Delsarte–Yudin and Cohn–Woo three-point bounds for 16 particles on the sphere S¹¹ with the Yukawa repulsion exp(−1.5r)/r

N = 16 classical particles lie on the unit sphere in ℝ¹², and r is the chord between two. The energy E sums exp(−1.5r)/r over all 120 pairs, and E₀ is its minimum.

Bounds are rounded outwards (lower ones down, upper ones up). The percentages that pairs and triples leave or close come from the printed bounds.

Write exp(−1.5r)/r as f(t), with t = x·y = 1 − r²/2. The zonal polynomials of S¹¹ are P₁ = t, P₂ = (12t² − 1)/11, P₃ = (14t³ − 3t)/11, P₄ = (224t⁴ − 84t² + 3)/143, … By the addition theorem, each structure factor S_k = 1 + (1/8) Σ_pairs P_k(t) is a sum of squares. For h = Σ c_k P_k,
E = 128 c₀ − 8 h(1) + Σ_pairs (f − h) + 8 Σ_(k≥1) c_k S_k,
so E₀ ≥ 128 c₀ − 8 h(1) if h ≤ f and c₁, c₂, … ≥ 0.

Where should h touch f? The uniform moments are ⟨t^j⟩ = 0, 1/12, 0, … If S₁ to S_m vanished, a particle's 15 partners would have Σ t^j = 16⟨t^j⟩ − 1 = −1, 1/3, −1, … up to j = m. Rule m, the Gauss or Radau quadrature for these sums, puts w partners at each root t of a polynomial. As f's derivatives are nonnegative, its Hermite interpolant there is an h ≤ f. Each has c_k ≥ 0, and proves E₀ ≥ 8 Σ w f. The last column is the rule's own 1 + Σ w P_(m+1)(t), which no real configuration can make negative. All entries are calculated from the unrounded t and w.
m | polynomial | t (w) | f(t) | lower bound | S_(m+1)
1 | 15t + 1 | −1/15 (15) | 0.07656 | 9.186 | −0.29
2 | (t + 1)(21t + 1) | −1 (0.3), −1/21 (14.7) | 0.02489, 0.07878 | 9.3244 | 0.89
At m = 3, 9t² + 33t + 2 has a root outside (−1, 1). Rule 2 has S₄ = 1.6, S₅ = 0.63, S₆ = 1.2, S₇ = 0.73, S₈ = 1.3, and nothing negative up to k = 14, so by duality those degrees add nothing.

For an explicit h of degree 2, round the nodes to −1, −0.05, −0.05 (doubled where h is tangent). Calculated unrounded and shown to 6 decimals, f's divided differences are
order 0: 0.024894, 0.078499, 0.078499
order 1: 0.056426, 0.118634
order 2: 0.065482
h = 0.024894 + 0.056426(t + 1) + 0.065482(t + 1)(t + 0.05)
= 0.084594 + 0.125182t + 0.065482t²
= 0.090051 + 0.125182 P₁ + 0.060025 P₂.
Here f − h = (t + 1)(t + 0.05)² f⁽³⁾(ξ)/6 ≥ 0, h(1) = 0.275258 and E₀ ≥ 9.324.

Could real particles follow rule 2? Call its shells A, B. The polynomials ℓ_a = Σ ℓ_ak P_k that are 1 on shell a and 0 on the others are −0.05 − 1.05 P₁, 1.05 + 1.05 P₁. Sums of their products would be uniform averages, so a pair in shell c, at t, would carry 16 Σ ℓ_ak ℓ_bk P_k(t)/n_k − ℓ_a(1)δ_bc − ℓ_b(1)δ_ac triangles with the other sides a and b, where n_k = 1, 12 counts harmonics. The table uses the unrounded t and ℓ.
ab on c | Gram determinant | count
AA on A | −4 | 0.77
AB on A | −1.098 | −1.47
BB on A | −0.009 | 16.17
AA on B | −1.098 | −0.03
AB on B | −0.009 | 0.33
BB on B | 0.993 | 13.37
The count is negative for AB on A and AA on B. The count is positive, although a negative determinant forbids the triangle, for AA on A, BB on A and AB on B.

For three distinct particles x, y, z let u = x·y, v = x·z, p = y·z − uv and q = (1 − u²)(1 − v²). The zonal polynomials of the azimuths about x become Q₀ = 1, Q₁ = p, Q₂ = (11p² − q)/10, Q₃ = (13p³ − 3pq)/10, Q₄ = (65p⁴ − 26p²q + q²)/40, Q₅ = (17p⁵ − 10p³q + pq²)/8, … Averaged over triples, M_k[i, j] = 14⟨u^i v^j Q_k⟩ + ⟨u^(i+j) (1 − u²)^k⟩ is positive semidefinite, by the same addition theorem, and the Gram determinant requires q ≥ p². A semidefinite program adds this up to total degree D, and interval arithmetic verifies its bound.
D | moments | nearest shells t (w) with w > 0.06, uncertified | lower bound | seconds
4 | 10 | −1 (0.3), −0.09 (5.4), −0.02 (9.3) | 9.3379 | 0.09
6 | 22 | −0.88 (0.4), −0.07 (9.6), −0.002 (5) | 9.3527 | 0.2
8 | 40 | −1 (0.1), −0.92 (0.2), −0.23 (2), −0.02 (12.7) | 9.3729 | 0.7
10 | 66 | −1 (0.2), −0.15 (4.9), 0 (9.8) | 9.3739 | 1.4
12 | 101 | −1 (0.2), −0.15 (4.9), 0 (9.8) | no gain | 2.3
14 | 146 | −1 (0.2), −0.15 (4.9), 0 (9.8) | no gain | 3.2

The best of 1000 numerical descents has, numerically, 2 kinds of site (10 + 6). Its pairs lie at t = −1 (×3), −1/9 (×45), 0 (×72), where f = 0.02489, 0.07170, 0.08476. Its verified energy gives 9.3739 ≤ E₀ ≤ 9.4040. Random positions average 12.091, so the correlation energy (the amount that the upper bound saves) is 2.687. Pairs alone leave 3.0% of the correlation energy. Triples close 17.0% of that at D = 4, 35.6% at D = 6, 60.9% at D = 8, 62.2% at D = 10, 62.2% at D = 12 and 62.2% at D = 14, leaving 1.1%.

At D = 8 the gain over pairs (uncertified) falls to 20% without M₁ and 14% without M₂. It stays above 95% without any one of q ≥ p², M₀, M₃ and M₄. At D = 12, S₁ to S₄ are 0, 0.033, 0.93, 1.5 in the relaxed optimum (where 0 means under 10⁻⁴) and 0, 0.12, 0.79, 1.6 in the trial. On the trial, the certificate's slack comes from M₂ (99%) and smaller terms (1%). No pair's slack can exceed the gap, so interval bounds on it show that a ground state has every r ≥ 0.59.